Whole electrons as constraints: HNCHNH as the C–N1 bond stretches, (5e, 5o)

The model geometry is planar C2v, with these bond lengths in Å: each C–N 1.33; N1–H1, N2–H3 1.03; C–H2 1.09. Angles: N2–C–N1 129°, H1–N1–C 110°. Dihedral: N2–C–N1–H1 0°. From there C–N1 is set to r = 1.33, 2.7, 3.3 and 4.3 Å, the pieces moving rigidly. At each point H is the Coulomb Hamiltonian of 5 electrons in the 5 active orbitals of a ²A″ CASSCF/cc-pVDZ solution, with 9 inner orbitals (9 a′) kept full. This finite model is defined by its integrals in double precision, and its lower bounds say nothing about the continuum.

The active orbitals are rotated to diagonalize their Löwdin population on one side of the bond, A (N1 and H1), assigned to A if that exceeds ½, and made natural within each side. At 4.3 Å, A has orbitals 1 and 2 of these (Cs labels):
1 (a′): N1 2p
2 (a″): N1 2pπ
3 (a″): π(C–N2); N2 2p 56%, C 2p 44%
4 (a′): on C; C 2p 65%, C 2s 20%
5 (a″): π*(C–N2); C 2p 56%, N2 2p 44%

E(r) is H's lowest doublet eigenvalue, in millihartree (mEh) from −148.526 hartree, and the stretching energy is E(4.3 Å) − E(1.33 Å). Do the density-matrix lower bounds share out fractions of an electron, and what does it buy to forbid that?

Energy bounds are rounded outwards (lower ones down, upper ones up). The gaps and percentages that follow come from the printed numbers, and are rounded up where marked ≤.

⟨H⟩ is linear in the one- and two-electron density matrices (the moments), so its minimum under conditions that every state obeys is a lower bound, here certified in interval arithmetic. The minimizing moments are called the optimum. With annihilators a, occupations n = a†a and their total N, ⟨B†B⟩ ≥ 0 for any linear combination B of monomials aa (D), a†a† (Q) or a†a (G). For aaa (T1) or a†aa (T2), the three-electron terms cancel in ⟨B†B + BB†⟩ ≥ 0. With S_z = S = 1/2, the sum rules are ⟨X(N↑ − 3)⟩ = ⟨X(N↓ − 2)⟩ = ⟨XS₊⟩ = 0 for X = 1 or a†a.

A count K, meaning a sum of occupations with integer coefficients, has integer eigenvalues, so ⟨(K − j)(K − j − 1)⟩ ≥ 0 for every whole j. This cut is linear in the moments. It says that if ⟨K⟩ has the fractional part f, then K's variance is at least f(1 − f), where G only asks for 0.

Full CI gives a numerically exact trial state Ψ, and a stretching energy of 140.697 mEh. Each lower bound below is followed by its gap to the trial energy, as a share of that. N_A counts the active electrons on A, and is listed by its mean and variance (rounded and uncertified).
r | E ≤ | N_A in Ψ | E ≥ by DQG | its N_A | E ≥ by DQG+T1+T2 | its N_A
1.33 Å | 0.249 | 2.145, 0.558 | −2.55 (2.0%) | 2.144, 0.543 | 0.153 (0.068%) | 2.145, 0.556
2.7 Å | 135.482 | 2.012, 0.049 | 132.50 (2.1%) | 2.013, 0.050 | 135.456 (0.018%) | 2.012, 0.049
3.3 Å | 139.948 | 2.001, 0.007 | 137.47 (1.8%) | 2.001, 0.008 | 139.944 (0.0028%) | 2.001, 0.007
4.3 Å | 140.946 | 2.000, 0.000 | 138.60 (1.7%) | 2.000, 0.000 | 140.945 (≤ 0.00072%) | 2.000, 0.000
At 4.3 Å neither optimum clearly breaks the cut for N_A, but other counts can still be too sharp.

At 4.3 Å, Ψ has the leading weights |11210⟩ 0.933, |11012⟩ 0.054, |11111⟩ 0.012 (digits are occupations), and the mean occupations 1.00, 1.00, 1.88, 1.00, 0.12. The DQG optimum has 1.00, 1.00, 1.87, 1.00, 0.13. A search over coefficients 0 and ±1 now adds, at first one at a time, cuts that are violated by over 0.001 (n with no arrow counts both spins). Each line describes the optimum under the cuts above it, only the first few are shown, and a sum marked ≈ was taken before rounding. From DQG, each line's cut is the best of up to six tried.

From DQG, where E ≥ 138.60:
K = n₁ + n₂ − n₄ − n₅↓ has the mean 0.9327 and the variance 0.0562, below 0.9327×0.0673 = 0.0628 (in Ψ, 0.9385 and 0.0587). Imposing ⟨K(K − 1)⟩ ≥ 0 gives E ≥ 138.62, with 0.9% of the gap closed.
K = n₂ + n₃ + n₅↓ − n₁ − n₄ has the mean 0.9351 and the variance 0.0592, below 0.9351×0.0649 = 0.0607 (in Ψ, 0.9412 and 0.0554). Imposing ⟨K(K − 1)⟩ ≥ 0 gains next to nothing.

At 2.7 Å, the orbitals are 1 [N1 2p, a′], 2 [N1 2pπ, a″], 3 [π(C–N2), a″], 4 [on C, a′] and 5 [π*(C–N2), a″], with the first 2 on A. Ψ has the leading weights |11210⟩ 0.889, |11012⟩ 0.051, |21200⟩ 0.028, |01220⟩ 0.017, and the mean occupations 1.01, 1.00, 1.88, 0.99, 0.12. The DQG optimum has 1.01, 1.00, 1.87, 0.99, 0.13.

From DQG, where E ≥ 132.50:
K = n₂↓ + n₃↓ + n₅↑ − n₃↑ − n₄↑ − n₅↓ has the mean −0.259 and the variance 0.174, below 0.741×0.259 = 0.192 (in Ψ, −0.249 and 0.205). Imposing ⟨K(K + 1)⟩ ≥ 0 gives E ≥ 132.51, with 0.3% of the gap closed.
K = n₂ + n₃ + n₅↓ − n₁ − n₄ has the mean 0.9345 and the variance 0.0528, below 0.9345×0.0655 = 0.0612 (in Ψ, 0.9412 and 0.0555). Imposing ⟨K(K − 1)⟩ ≥ 0 gains next to nothing.
K = n₁ + n₂↓ + n₄↓ − n₃↑ − n₅↓ has the mean 0.7412 and the variance 0.1879, below 0.7412×0.2588 = 0.1918 (in Ψ, 0.7509 and 0.1935). Imposing ⟨K(K − 1)⟩ ≥ 0 gains next to nothing.
K = n₃ + n₅↓ has the mean 1.9347 and the variance 0.0590, below 0.9347×0.0653 = 0.0610 (in Ψ, 1.9414 and 0.0553). Imposing ⟨(K − 1)(K − 2)⟩ ≥ 0 gives E ≥ 132.53, with 1.0% of the gap closed so far.

The lower bounds after up to 17 such cuts each (at most 12 a round), with the share of each gap that the cut for N_A alone closes, and that all of them close (– if the search found none violated by over 0.001 at the start, or there was no gap):
r | DQG and cuts | N_A alone | all cuts | DQG+T1+T2 and cuts | N_A alone | all cuts
1.33 Å | −2.55 (2.0%) | – | – | 0.153 (0.068%) | – | –
2.7 Å | 132.53 (2.1%) | – | 1.0% | 135.456 (0.018%) | – | –
3.3 Å | 137.47 (1.8%) | – | 0% | 139.944 (0.0028%) | – | –
4.3 Å | 138.62 (1.7%) | – | 0.9% | 140.945 (≤ 0.00072%) | – | –

At 4.3 Å, DQG with cuts (3.7 s, the whole search included) is still looser than DQG+T1+T2 without (1.5 s). In this orbital space the stretching energy is at least 138.60 − 0.249 = 138.351 mEh by DQG, and at least 140.945 − 0.249 = 140.696 by DQG+T1+T2.